A sum of squares for two coupled anharmonic coordinates

A particle in two dimensions has H = −∇² + V with V = 2x²y² + 9y⁴ + x²/4 (ħ²/2m = 1). E₀ is its lowest energy. Enclose E₀ between a sum of squares and a Gaussian.

Bounds are rounded outwards (lower ones down, upper ones up). Gaps and percentages come from the rounded numbers as printed.

For any real vector field W, H = ΣAᵢ†Aᵢ + U with Aᵢ = ∂ᵢ + Wᵢ and U = V + div W − |W|². So E₀ ≥ min U.

W = (x/2, y/2) has div W = 1 and |W|² = x²/4 + y²/4, so
  U = 2x²y² + 9y⁴ − y²/4 + 1
    = 9(y² − 1/72)² + 2x²y² + 575/576
and E₀ ≥ 575/576 > 0.998.

W = (x/2, 2y) has div W = 5/2 and |W|² = x²/4 + 4y², so
  U = 2x²y² + 9y⁴ − 4y² + 5/2
    = 9(y² − 2/9)² + 2x²y² + 37/18
and E₀ ≥ 37/18 > 2.055.

Upper bound. Let ψ² be Gaussian with variances (α, β) and mean 0, so that its kinetic energy is 1/(4α) + 1/(4β). Here ⟨V⟩ = 2αβ + 27β² + α/4. With α = 2/3 and β = 1/6, E₀ ≤ (3/8 + 3/2) + (2/9 + 3/4 + 1/6) = 217/72 < 3.014.

So 2.055 ≤ E₀ ≤ 3.014, a gap of 32% of the zero-point energy. Numerically (uncertified) E₀ ≈ 2.9641. On the same scale the lower bounds 0.998 and 2.055 miss it by 66% and 31%, and the upper by 1.7%.